Closed-form bounds for a C₂₂H₁₆ hydrocarbon with four hexagons in the Hubbard model

The molecule is C₂₂H₁₆, with the SMILES C=C1C=CC=C2C=C3C=CC(=CC4=CC=CC=C4)C=C3C=C12. Its 22 carbons, numbered in that order, have one π orbital each, and the 25 bonds are 1–2–…–18, 19–20–21–22, 2–22, 6–22, 8–20, 11–19 and 13–18. The Hamiltonian is H = −t Σ hᵢⱼ + U Σ nᵢ↑nᵢ↓, where hᵢⱼ = Σσ (c†ᵢσ cⱼσ + h.c.) hops along a bond. Here t = 1 and U = 1, so energies are in units of t.

We bracket E₀, the lowest energy of this finite lattice model with 22 π electrons, from the bond graph and its spectrum. Working figures are rounded, while bounds come from interval arithmetic.

Bounds are rounded outwards (lower ones down, upper ones up), and working figures to the nearest. Gaps and percentages come from the printed bounds.

The graph is bipartite, with the 11 atoms 1, 3, 5, 7, 9, 11, 13, 15, 17, 20 and 22 on one sublattice and 11 on the other, so by Lieb's theorem the ground state has spin 0. Its adjacency matrix A has no zero eigenvalues, and the eigenvalues are ±x, where y = x² solves y¹¹ − 25y¹⁰ + 265y⁹ − … − 4 = 0. So x = 2.4563, 2.2061, 2.0325, 1.6316, 1.4580, 1.2730, 1.1095, 1 (twice), 0.5662 and 0.0955. Dropping the repulsion gives E₀ ≥ −2Σx ≥ −29.658.

At half filling the repulsion equals 0.5Σ(nᵢ − 1)². Shared equally among each atom's bonds, it leaves 25 dimers, whose lowest states are singlets at w/2 − √(w²/4 + 4), with w the mean of 1/degree over the two ends.

degrees | bonds | w | energy ≥
1 and 3 | 1 | 2/3 | −1.6943
2 and 2 | 7 | 1/2 | −1.7656
2 and 3 | 14 | 5/12 | −1.8025
3 and 3 | 3 | 1/3 | −1.8403

These add up to −44.8094, worse than dropping the repulsion. Give each atom all of its repulsion and half of each hop. Its d neighbours act as one orbital with hopping √d/2, so that star's lowest energy is 0.25 − √(0.0625 + d). With one of degree 1, 14 of degree 2 and seven of degree 3, E₀ ≥ −0.7808 − 14×1.1862 − 7×1.5000 = −27.8876.

Langer and Mattis's bound splits H − 5.5 by spin, into two copies of Tσ + 0.25Σsᵢ(nᵢσ − ½), where Tσ is one spin's hopping and sᵢ = 2nᵢ,−σ − 1 = ±1 is conserved. With s the diagonal matrix of those signs, each is at least −½tr√(A² + 0.0625 − 0.25(As + sA)). Changing sign on one sublattice reverses only the last term, so by concavity it can be dropped:
E₀ ≥ 5.5 − tr√(A² + 0.0625) ≈ 5.5 − 2(2.4690 + 2.2202 + 2.0478 + 1.6506 + 1.4793 + 1.2973 + 1.1373 + 2×1.0308 + 0.6189 + 0.2676) = −24.9992, and the certified bound is E₀ ≥ −25.000.

From above, the free determinant has double occupancy 1/4 on each atom, so E₀ ≤ 5.5 − 2Σx ≤ −24.157. A self-consistent unrestricted determinant reaches −24.177, with |n↑ − n↓| = 0.43 (1), 0.35 (12), 0.20 (3), 0.18 (5, 19), 0.10 (21), 0.09 (7, 14, 16, 18), 0.07 (2), 0.06 (4), 0.05 (10, 11, 22), 0.04 (6, 8, 9, 20), 0.03 (13) and 0.02 (15, 17) on the atoms in brackets.

The free determinant Φ can also be mixed with Σ(nᵢ↑ − ½)(nᵢ↓ − ½)Φ. Φ's bond orders pᵢⱼ = (sign A)ᵢⱼ are 0.733 (1–2), 0.505 (2–3), 0.410 (2–22), 0.709 (3–4), 0.626 (4–5), 0.595 (5–6), 0.556 (6–7), 0.472 (6–22), 0.655 (7–8), 0.497 (8–9), 0.461 (8–20), 0.786 (9–10), 0.485 (10–11), 0.602 (11–12), 0.555 (11–19), 0.506 (12–13), 0.571 (13–14), 0.691 (14–15), 0.648 (15–16), 0.633 (19–20), 0.531 (20–21) and 0.695 (21–22) up to symmetry. Before rounding, they have Σp⁴ = 3.686 over all pairs and Σp³ = 5.612 over bonds. By Wick's theorem the new state has norm² v = (22 + 2×3.686)/16 = 1.836, and lies (29.657 + 2×5.612)/(4v) = 5.567 above Φ. This two-state mixture has about −24.157 + 2.7835 − √(2.7835² + v), and gives E₀ ≤ −24.469.

With the two-state mixture, −25.000 ≤ E₀ ≤ −24.469, a gap of 2.2% of that state's binding energy from separate atoms. Redoing the closed-form constructions at other U gives:

U | E₀ ≥ | ≤ free determinant | ≤ two-state mixture | gap to the best of these
0.25 | −28.352 | −28.282 | −28.302 | 0.18%
0.5 | −27.157 | −26.907 | −26.988 | 0.63%
2 | −21.390 | −18.657 | −19.758 | 8.3%
3 | −18.526 | −13.157 | −15.299 | 21%
4 | −16.232 | −7.657 | −10.965 | 48%